A moment bootstrap for the Hubbard model on the simple hexagonal lattice at n = 6/5

Spin-½ electrons move on an infinite three-dimensional lattice. The bond vectors, in the lattice basis, are of two types:
  α: (1,0,0), (0,1,0), (1,1,0)
  β (between layers): (0,0,1)
Each site has eight bonds.

  H = −Σ_bonds t T_ij + Σ_sites U d_i,

with T_ij = Σ_σ (c†_iσ c_jσ + h.c.), n_i = n_i↑ + n_i↓ and d_i = n_i↑ n_i↓. Here t = 1 and U = 8. There are n = 6/5 electrons per site, and e is the ground-state energy per site. Which families of operators raise the lower bound on e most?

Bounds on e are rounded outwards (lower ones down, upper ones up). Gaps and percentages come from the rounded bounds.

For any operators O_a, the matrix ⟨O_a† O_b⟩ is positive semidefinite. The expectation values (moments) of a ground state averaged over the symmetries of H obey this. So the least energy of all symmetric moments that do, and that have the given density, is a lower bound, which a sum of squares certifies. Sites are named by position, so 100 is the site at (1,0,0). The equation of motion
  [c↑(111), H] = −[c↑(001) + c↑(011) + c↑(101) + c↑(110) + c↑(112) + c↑(121) + c↑(211) + c↑(221)] + 8 n↓(111) c↑(111)
suggests which O to try.

Positive density matrices on single bonds, kept throughout, give e ≥ −3.7478. At that optimum the amplitudes g = ⟨c†_i↑ c_j↑⟩ around a site have Σg² = 8 × 0.391² ≈ 1.223, above Pauli's limit ⟨n↑⟩(1 − ⟨n↑⟩) = 0.600 × 0.400 ≈ 0.240. Operators are taken from windows: those of radius 0 to 2, counted in bonds, around the site 000 hold 1, 9 and 35 sites. Taking as O every c_i and c†_i in the largest window gives −0.7158. That optimum has Σg² = 6 × 0.1377² + 2 × 0.1756² ≈ 0.175. The site is empty, spin up, spin down or doubly occupied with probabilities 0.005, 0.395, 0.395 and 0.205, for which Cauchy–Schwarz allows 0.395(√0.005 + √0.205)² ≈ 0.108, so no state has these moments. Adding b_iσ = (2n_i,−σ − 1)c_iσ gives −0.1364. With windows of radius 0, 1 and 2 this bound is −3.7478, −0.3934 and −0.1364.

Upper bounds come from trial states. Uncorrelated sites, filled at random so as to minimize just the on-site terms, have energy 1.6. A Hartree–Fock state in a tripled cell (local spins up to 0.33, hardly any net spin) gives e ≤ 0.5372. Separate rods holding 5/8 of the bonds, in matrix-product states of bond dimension 50, give e ≤ 0.6499. A gap is the distance from a lower bound to 0.5372, relative to the energy 1.6 − 0.5372 = 1.0628 gained over the uncorrelated sites.

Each round now tries every remaining family and keeps the best. One-site operators fill the window of radius 2, and the others that of radius 1, which has 14 bonds. Here a pair i, j is a bond; l is two bonds from i; ñ_i = n_i − 1; S is the spin. Adjoints and all spin components are included. The 4-site ρ is the density matrix of the sites 000 001 010 011. A ground state also has ⟨[H, O]⟩ = 0, which is tried for number-conserving O of low degree whose equation needs no new moments. Each entry is the rise of the rounded lower bound, in percent of the distance 0.6736 from −0.1364 to the upper bound, and 0 stands for anything under 0.05.
family | new moments at first | round 1 | round 2 | round 3 | round 4 | round 5 | round 6
{n_i, n_i², S_i, c†_i c_j} | 172 | 0 | 0 | 0 | 0 | 0.2 | 0.1
{c_i c_i, c_i c_j} | 60 | 0 | 0 | 0 | 0 | 0 | 0
ñ_i c_j | 112 | 4.1 | 0.2 | 0.1 | 0.2 | kept | kept
S_i c_j | 124 | 8.8 | kept | kept | kept | kept | kept
c†_i c_j c_j | 112 | 0.1 | 0.1 | 0.1 | 0.2 | 0.9 | kept
S_i S_j | 22 | 0 | 0 | 0 | 0 | 0 | 0
{c†_i b_j, b†_i b_j} | 172 | 0 | 0 | 0 | 0 | 0 | 0
S_i b_j | 124 | 2.0 | 1.0 | kept | kept | kept | kept
c_i c_l | 47 | 0 | 0 | 0 | 0 | 0 | 0
S_i c_l | 220 | 0 | 0.4 | 0.4 | kept | kept | kept
4-site ρ | 275 | 0 | 0 | 0 | 0.1 | 0.1 | 0.1
⟨[H, O]⟩ = 0 | 0 | no equations | no equations | no equations | no equations | no equations | 1.4
Once c†_i c_j c_j is in, the gain from ⟨[H, O]⟩ = 0 grows from 0% to 1.4%. Once ñ_i c_j is in, the gain from c†_i c_j c_j grows from 0.2% to 0.9%. Most of what ñ_i c_j offered in round 1 is also supplied by S_i c_j.

In the ladder each row adds to those above it. The last columns are some uncertified means at one optimum. Sums and limits use their unrounded values.
added | moments | largest matrix | seconds for this solve alone | lower bound | gap | d_i | T_ij on α | T_ij on β | S_i·S_j on α | S_i·S_j on β | Σg² | its Cauchy–Schwarz limit
bonds only | 18 | 4 | <0.1 | −3.7478 | 403% | 0.314 | 1.564 | 1.564 | −0.280 | −0.280 | 1.223 | 0.230
c_i | 37 | 35 | <0.1 | −0.7158 | 118% | 0.205 | 0.551 | 0.702 | −0.332 | −0.443 | 0.175 | 0.108
b_i | 75 | 70 | 0.2 | −0.1364 | 63% | 0.232 | 0.456 | 0.624 | −0.141 | −0.320 | 0.127 | 0.161
S_i c_j | 199 | 98 | 0.5 | −0.0773 | 58% | 0.242 | 0.444 | 0.683 | −0.020 | −0.083 | 0.132 | 0.174
S_i b_j | 351 | 126 | 1 | −0.0708 | 57% | 0.243 | 0.444 | 0.683 | −0.027 | −0.117 | 0.132 | 0.175
S_i c_l | 649 | 170 | 5 | −0.0679 | 57% | 0.243 | 0.446 | 0.676 | −0.029 | −0.109 | 0.132 | 0.175
ñ_i c_j | 845 | 198 | 8 | −0.0667 | 57% | 0.243 | 0.446 | 0.675 | −0.029 | −0.108 | 0.132 | 0.175
c†_i c_j c_j | 1059 | 226 | 11 | −0.0604 | 56% | 0.243 | 0.443 | 0.676 | −0.026 | −0.104 | 0.131 | 0.175
⟨[H, O]⟩ = 0 | 1059 | 226 | 13 | −0.0512 | 55% | 0.252 | 0.454 | 0.709 | −0.027 | −0.108 | 0.140 | 0.186
all the others at once | 1866 | 226 | 26 | −0.0501 | 55% | 0.252 | 0.455 | 0.706 | −0.027 | −0.109 | 0.140 | 0.186
A spin with eight neighbours has Σ_j S_i·S_j ≥ −2.5. In the row 'c_i', a site holds a spin with probability 0.790, which allows −1.975, yet the sum is −2.875. The later rows respect this to 0.01.

From the bound −0.0512 after round 6, leaving out c_i costs 0.3908; b_i costs 0.2421; S_i c_j costs 0.0457; c†_i c_j c_j costs 0.0155; ñ_i c_j costs 0.0151; S_i b_j costs 0.0098; ⟨[H, O]⟩ = 0 costs 0.0092; S_i c_l costs 0.0013.

The gap 0.5873 of the best bound splits among the terms of H by the difference of their uncertified means:
term | coefficient per site | mean in the bound | in the best trial state | part of the gap
d_i | 8 | 0.25244 | 0.25137 | −0.0086
T_ij on α bonds | −3 | 0.45454 | 0.35511 | 0.2983
T_ij on β bonds | −1 | 0.70599 | 0.40850 | 0.2975
These approximate parts add up to 0.5872.

Result: −0.0501 ≤ e ≤ 0.5372, a gap of 55%.